Relaxation rate of a birth–death process with saturable gain

A count n = 0, 1, 2, … rises by one at rate b(n) = 2n + 8(n + 1)/(n + 2) (division + saturable gain) and falls by one at rate d(n) = 0.25n + 0.5n(n − 1) (decay + pairwise competition). Bound the generator's gap Δ, with no cut-off on n.

Bounds are rounded outwards (lower ones down, upper ones up), and the constant B in Hardy's inequality is rounded up. Percentages come from the printed bounds.

For any observable f, the differences f(n+1) − f(n) decay under a tridiagonal matrix whose row n is −d(n), a(n) = b(n) + d(n+1), −b(n+1). Constants drop out, so its lowest level is Δ. A positive trial vector with successive ratios v(n) gives Chen's Barta-type bound Δ ≥ inf κ(n), κ = a(n) − d(n)/v(n−1) − b(n+1)v(n).
With v = 1, κ = (4n³ + 13n² − 11n − 74)/[4(n + 2)(n + 3)], and runs −37/12, −17/12, −0.15, 59/60, 173/84, 87/28, …. Its least value is at n = 0, and gives no bound.

From π(n+1)/π(n) = b(n)/d(n+1), the equilibrium π runs 0.00037, 0.0059, 0.029, 0.078, 0.14, 0.18, 0.18, 0.15, 0.11, 0.065, 0.035, 0.016, 0.0070, 0.0027, …, with median 6. Hardy's inequality gives Δ ≥ 1/(4B), where B is the largest product of a tail's probability and the resistance Σ1/(πb) between it and the median. From the unrounded π, the largest on each side are 0.000372 × 701 for n ≤ 0 and 0.235 × 0.598 for n ≥ 8. So Δ ≥ 1/(4 × 0.261) ≥ 0.957.

To force κ ≥ x, take p(n) = b(n+1)v(n) from the pivots p(n) = a(n) − x − b(n)d(n)/p(n−1):
n | b | d | a | p at x = 3.17, rounded down | at 3.18, up
0 | 4 | 0 | 4.25 | 1.08 | 1.07
1 | 22/3 | 0.25 | 53/6 | 3.965 | 3.94
2 | 10 | 1.5 | 13.75 | 6.796 | 6.763
3 | 12.4 | 3.75 | 19.4 | 9.387 | 9.345
4 | 44/3 | 7 | 311/12 | 11.8 | 11.76
5 | 118/7 | 11.25 | 467/14 | 14.11 | 14.06
6 | 19 | 16.5 | 41.75 | 16.36 | 16.28
7 | 190/9 | 22.75 | 460/9 | 18.58 | 18.44
8 | 23.2 | 30 | 61.45 | 20.82 | 20.53
9 | 278/11 | 38.25 | 1601/22 | 23.17 | 22.51
10 | 82/3 | 47.5 | 1021/12 | 25.87 | 24.23
11 | 382/13 | 57.75 | 1279/13 | 29.61 | 25.17
12 | 220/7 | 69 | 3155/28 | 36.27 | 23.35
13 | 502/15 | 81.25 | 3839/30 | – | 8.335
14 | 35.5 | 94.5 | 144.25 | – | −261.4
As p(12) ≥ b(13), continue with v = 1. Then κ(13 + j) − 3.17 ≥ (25j³ + 977j² + 12262j + 48280)/[25(j + 15)(j + 16)] ≥ 0, so Δ ≥ 3.17. The pivot −261.4 shows that a finite block has a level at or below 3.18, so Δ ≤ 3.18.

The same two tests, with x optimized:
pivots kept | tail v | Δ ≥ | Δ ≤ | width over the best upper bound | seconds
3 | 1 | none | 3.75 | – | 0.1
5 | 1 | 1.40 | 3.59 | 69% | 0.1
8 | 1 | 2.90 | 3.38 | 15% | 0.08
10 | 1 | 3.133 | 3.247 | 3.6% | 0.1
13 | 1 | 3.1736 | 3.1814 | 0.25% | 0.08
15 | 1 | 3.17517 | 3.17600 | 0.026% | 0.09
18 | 1 | 3.17531 | 3.17534 | <0.001% | 0.1

So 3.17531 ≤ Δ ≤ 3.17534, a width of under 0.001% of the upper bound. Hardy reaches 30% of that bound. The test function n has ⟨b⟩/Var n ≈ 19.0/4.67, about 1.28 times that bound (uncertified).